Rotational levels of ³²S¹⁹F⁺ up to J = 80

For the ³Σ⁻ state of ³²S¹⁹F⁺, with electron spin ignored, let ρ = r/(1.512 Å) > 0 be the scaled bond length and z = 1 − 1/ρ. At rotational quantum number J, in cm⁻¹,

H_J = 0.6188(−d²/dρ² + J(J + 1)/ρ²) + V, V = 424900z² − 457000z³ − 592000z⁴ − 1201000z⁵ + 15000000z⁶.

The constant B = 0.6188 belongs to the reduced mass 11.917 u. V was fitted to CCSD(T)/def2-TZVPP energies from 1.33 to 1.82 Å (rms error 6 cm⁻¹ about its unrounded minimum) and made to keep a single well outside that range; the rounded numbers define H_J.

Bound the lowest eigenvalue E(J) for J ≤ 80, and the rotational constant B₀ = 0.6188⟨1/ρ²⟩ of the J = 0 state. All claims are about this model, not about experiment.

Bounds, including the coefficients of linear ones, the range of B₀'s percentage change and any figure marked "at least", are rounded outwards (lower ones down, upper ones up). Gaps and percentages come from the printed numbers.

By Sturm's theorem V ≥ 314200(z − 0.00034)² − 0.2 for all z < 1. The right side is Kratzer's potential, 314200/ρ² − 628186.3/ρ + 313986.2. Its 1/ρ² term joins the centrifugal one, leaving a Coulomb problem at any J. With g = 314200/0.6188 = 507756.949 and n = ½ + √(g + (J + ½)²),

E(J) ≥ 314200·0.99966²·(1 − g/n²) − 0.2.

At J = 0, n = 713.070838 and E ≥ 440; at J = 80, n = 717.603339 and E ≥ 4388. The curve 313000z², also under V and with its own g = 505817.712, gives a lower bound β on the next level when n is raised by 1.

Trial functions ρ^p exp(−bρ) have rational moments. For J = 0 take p = 826.8 and b = 825, so that (1653.6 − k)⟨zᵏ⁺¹⟩ = (3.6 − 2k)⟨zᵏ⟩ + k⟨zᵏ⁻¹⟩ and ⟨z⟩ = 0.00218, ⟨z²⟩ = 0.000607215, ⟨z³⟩ = 2.489×10⁻⁶, ⟨z⁴⟩ = 1.10×10⁻⁶, ⟨z⁵⟩ = 3.10×10⁻⁹ and ⟨z⁶⟩ = 3.32×10⁻⁹. The kinetic energy is 0.6188·825²/1652.6 = 254.853 and ⟨V⟩ = 258.006 − 1.138 − 0.651 − 0.004 + 0.050. The sum ε, rounded up below, is an upper bound, and with the variance σ² Temple's lower bound is ε − σ²/(β − ε).

J | Kratzer's bound | p | b | ε | σ² | β | Temple's bound
0 | 440 | 826.8 | 825 | 511.12 | 285 | 1316 | 510.76
20 | 699 | 826.3 | 824 | 769.87 | 286 | 1574 | 769.51
40 | 1448 | 823.8 | 820 | 1519.68 | 291 | 2321 | 1519.31
60 | 2682 | 821.2 | 815 | 2755.23 | 295 | 3550 | 2754.85
80 | 4388 | 816.6 | 807 | 4467.74 | 303 | 5250 | 4467.34

At J = 80 the gap between the bounds, relative to the rotational energy 3957, is 2.0% with Kratzer's curve (200 ms) and 0.010% with Temple's (70 ms, given β). Mixing in the powers ρ^(p−2) to ρ^(p+2) gives [4467.63171, 4467.63189], or 4.5×10⁻⁶% (4 ms, given β, p and b), and with ρ^(p−4) to ρ^(p+4) the gap is 2.5×10⁻⁷% (7 ms). Those nine functions give 511.02267 ≤ E(0) ≤ 511.02268, 769.77560 ≤ E(20) ≤ 769.77561, 1519.58010 ≤ E(40) ≤ 1519.58011, 2755.13139 ≤ E(60) ≤ 2755.13140 and 4467.63186 ≤ E(80) ≤ 4467.63187.

H_J is linear in λ = J(J + 1), so E is a minimum of linear functions and concave in λ. It lies above the chord from λ = 0 to 6480, and below the line given by the J = 0 trial function, whose ⟨1/ρ²⟩ is 1650²/(1653.6·1652.6). For all 81 values of J at once,

511.02 + 0.610587λ ≤ E(J) ≤ 511.12 + 0.616482λ.

At J = 40 (λ = 1640) this reads 1512.38268 ≤ E ≤ 1522.15048. The chord loses 7.2 there, against 72 for Kratzer's curve.

B₀ is the slope at λ = 0, so it lies between the slopes of the chords on either side. The operator is just as well defined for the unphysical λ = ±¼. Thirteen functions give E ≥ 510.868562463 at λ = −¼, E ≤ 511.022677144 at 0 and E ≥ 511.176791711 at ¼, so 0.61645826 ≤ B₀ ≤ 0.61645873. Zero-point motion thus changes the rotational constant of ³²S¹⁹F⁺ by −0.3785% to −0.3783%. Dunham's first-order estimate, with ω = 2√(0.6188·424900) and a₁ = −457000/424900 − 2, is B + 3B²(1 + a₁)/ω = 0.6164751, too high by at least 1.6×10⁻⁵.

Concavity also makes the rigid rotor E(0) + B₀λ an upper bound. Its certified excess, beside the usual centrifugal estimate (0.6188²/424900)λ², is:

J | excess | estimate
20 | [0.15952, 0.15975] | 0.158969
40 | [2.43410, 2.43490] | 2.4238
60 | [12.1285, 12.1303] | 12.0719
80 | [38.0403, 38.0434] | 37.841

At J = 80 the estimate is too low by at least 0.19.

Gaps and ratios use the printed bounds unless stated. Intermediate decimals and uncertified values are each rounded from full precision.